Building the Kantorovich potential of six atoms on 12 sites of a simple cubic lattice

A finite lattice model has six atoms, at most one per site. The sites are A (0,0,0), B (1,0,0), C (2,0,0), D (0,1,0), E (1,1,0), F (2,1,0), G (0,2,0), H (1,0,1), J (2,0,1), K (0,1,1), L (1,1,1), M (2,1,1). The soft-core pair energy 200/(1 + r⁶/8) is rounded to w = 178, 100, 46, 22, 12, 7, 3, 2 at squared distances r² = 1, 2, 3, 4, 5, 6, 8, 9. The mean occupations are ρ = A 0.8, B 0.6, C 0.8, D 0.6, E 0.3, F 0.7, G 0.2, H 0.3, J 0.3, K 0.6, L 0.5, M 0.3. A plan is a mixture of configurations (lists of occupied sites) with these means, and V is the least mean repulsion of any plan. No quantum state with these occupations has less.

The pair energies are
    B   C   D   E   F   G   H   J   K   L   M
A 178  22 178 100  12  22 100  12 100  46   7
B     178 100 178 100  12 178 100  46 100  46
C          12 100 178   3 100 178   7  46 100
D             178  22 178  46   7 178 100  12
E                 178 100 100  46 100 178 100
F                      12  46 100  12 100 178
G                           7   2 100  46   7
H                             178 100 178 100
J                                  12 100 178
K                                     178  22
L                                         178

Given any potential u on the sites, call a configuration's repulsion minus its sum of u its net energy. If c is the lowest of the 924 net energies, averaging gives V ≥ c + Σ u_i ρ_i. Start from the Hartree potential Σ_{j≠i} w_ij ρ_j, rounded: u = A 393, B 645, C 427, D 493, E 741, F 435, G 260, H 590, J 464, K 408, L 570, M 462. The lowest is BEGJKM, with c = 1049 − 645 − 741 − 260 − 464 − 408 − 462 = −1931, so V ≥ −1931 + 2902.2 = 971.2.

If every lowest configuration has at most k atoms in a set S, but ρ(S) > k, raising u on S by δ gains δ(ρ(S) − k), until a fuller configuration ties. Each step scans many sets for an S with a large gain. It lists the configurations that are lowest, then one that ties with them soonest and its present net energy.
1. S = CFKL has ρ = 2.6 but gets 1 from BEGJKM. CDEHKM has 2 there, at 1255 − 427 − 493 − 741 − 590 − 408 − 462 = −1866, so δ = 65. Now u = (393, 645, 492, 493, 741, 500, 260, 590, 464, 473, 635, 462), c = −1996, V ≥ 1075.2.
2. S = ABCD has ρ = 2.8 but gets at most 2 from BEGJKM, CDEHKM. BCDEKM has 3 there, at 1357 − 645 − 492 − 493 − 741 − 473 − 462 = −1949, so δ = 47. Now u = (440, 692, 539, 540, 741, 500, 260, 590, 464, 473, 635, 462), c = −2090, V ≥ 1112.8.
3. S = ABCDFJ has ρ = 3.8 but gets at most 3 from BCDEKM, CDEHKM. ACDFHL has 4 there, at 1186 − 440 − 539 − 540 − 500 − 590 − 635 = −2058, so δ = 32. Now u = (472, 724, 571, 572, 741, 532, 260, 590, 496, 473, 635, 462), c = −2186, V ≥ 1138.4.
4. S = ABCFK has ρ = 3.5 but gets 3 from ACDFHL, BCDEKM. ABEFJK has 4 there, at 1274 − 472 − 724 − 741 − 532 − 496 − 473 = −2164, so δ = 22. Now u = (494, 746, 593, 572, 741, 554, 260, 590, 496, 495, 635, 462), c = −2252, V ≥ 1149.4.
5. S = ACDGJK has ρ = 3.3 but gets 3 from ABEFJK, ACDFHL, BCDEKM. ACDFJL has 4 there, at 1113 − 494 − 593 − 572 − 554 − 496 − 635 = −2231, so δ = 21. Now u = (515, 746, 614, 593, 741, 554, 281, 590, 517, 516, 635, 462), c = −2315, V ≥ 1155.7.
6. S = ABCFGKLM has ρ = 4.5 but gets 4 from ABEFJK, ACDFHL, ACDFJL, BCDEKM. ABCEKM has 5 there, at 1284 − 515 − 746 − 614 − 741 − 516 − 462 = −2310, so δ = 5. Now u = (520, 751, 619, 593, 741, 559, 286, 590, 517, 521, 640, 467), c = −2335, V ≥ 1158.2.
7. S = FKLM has ρ = 2.1 but gets 2 from ABCEKM, ABEFJK, ACDFHL, ACDFJL, BCDEKM. BCDFKL has 3 there, at 1357 − 751 − 619 − 593 − 559 − 521 − 640 = −2326, so δ = 9. Now u = (520, 751, 619, 593, 741, 568, 286, 590, 517, 530, 649, 476), c = −2353, V ≥ 1159.1.
8. S = G has ρ = 0.2 but gets none from ABCEKM, ABEFJK, ACDFHL, ACDFJL, BCDEKM, BCDFKL, BDFJKL. ABFGJK has 1 there, at 820 − 520 − 751 − 568 − 286 − 517 − 530 = −2352, so δ = 1. Now u = (520, 751, 619, 593, 741, 568, 287, 590, 517, 530, 649, 476), c = −2353, V ≥ 1159.3.

The lowest configurations can now be mixed into ρ, and such a plan attains the bound:
probability | configuration | repulsion | sum of u
0.3 | ACDFHL | 1186 | 3539
0.2 | ABCEKM | 1284 | 3637
0.2 | ABFGJK | 820 | 3173
0.1 | ACDFJL | 1113 | 3466
0.1 | BCDEKM | 1357 | 3710
0.1 | BCDFKL | 1357 | 3710
Hence V = 0.3·1186 + 0.2·1284 + 0.2·820 + 0.1·1113 + 0.1·1357 + 0.1·1357 = 1159.3, which is 291.98 below the mean field, Σ_{i<j} w_ij ρ_i ρ_j = 1451.28. Relative to that 291.98, the gap was 64% initially, 16% after step 2, 3.4% after step 4, 0.38% after step 6 and 0.068% after step 7.

Since c doesn't depend on ρ, the same u is a tangent bound for every other density:
charge moved | tangent bound | exact | an optimal plan
0.1 from K to A | 1159.3 − 0.1·10 = 1158.3 | 1160.8 | 0.3 ACDFHL + 0.2 ABCEKM + 0.2 ABFGJK + 0.1 ABCDFL + 0.1 ACDFJL + 0.1 BCDEKM
0.2 from F to K | 1159.3 − 0.2·38 = 1151.7 | 1169.6 | 0.2 ACDFHL + 0.1 ABCDKM + 0.1 ABCEKM + 0.1 ABCGKL + 0.1 ABFGJK + 0.1 ACDFHK + 0.1 ACEJKL + 0.1 BCDEKM + 0.1 BDFJKL
0.3 from H to E | 1159.3 + 0.3·151 = 1204.6 | 1233.2 | 0.2 ABEFJK + 0.2 BCDEKM + 0.1 ABCEKM + 0.1 ABCFGL + 0.1 ACDEFL + 0.1 ACDFGL + 0.1 ACDFJL + 0.1 ACDFKL
0.4 from K to G | 1159.3 − 0.4·243 = 1062.1 | 1095.2 | 0.2 ABCFGL + 0.2 ABFGJL + 0.2 ACDFGH + 0.2 BCDEKM + 0.1 ACDEHM + 0.1 ACDFJL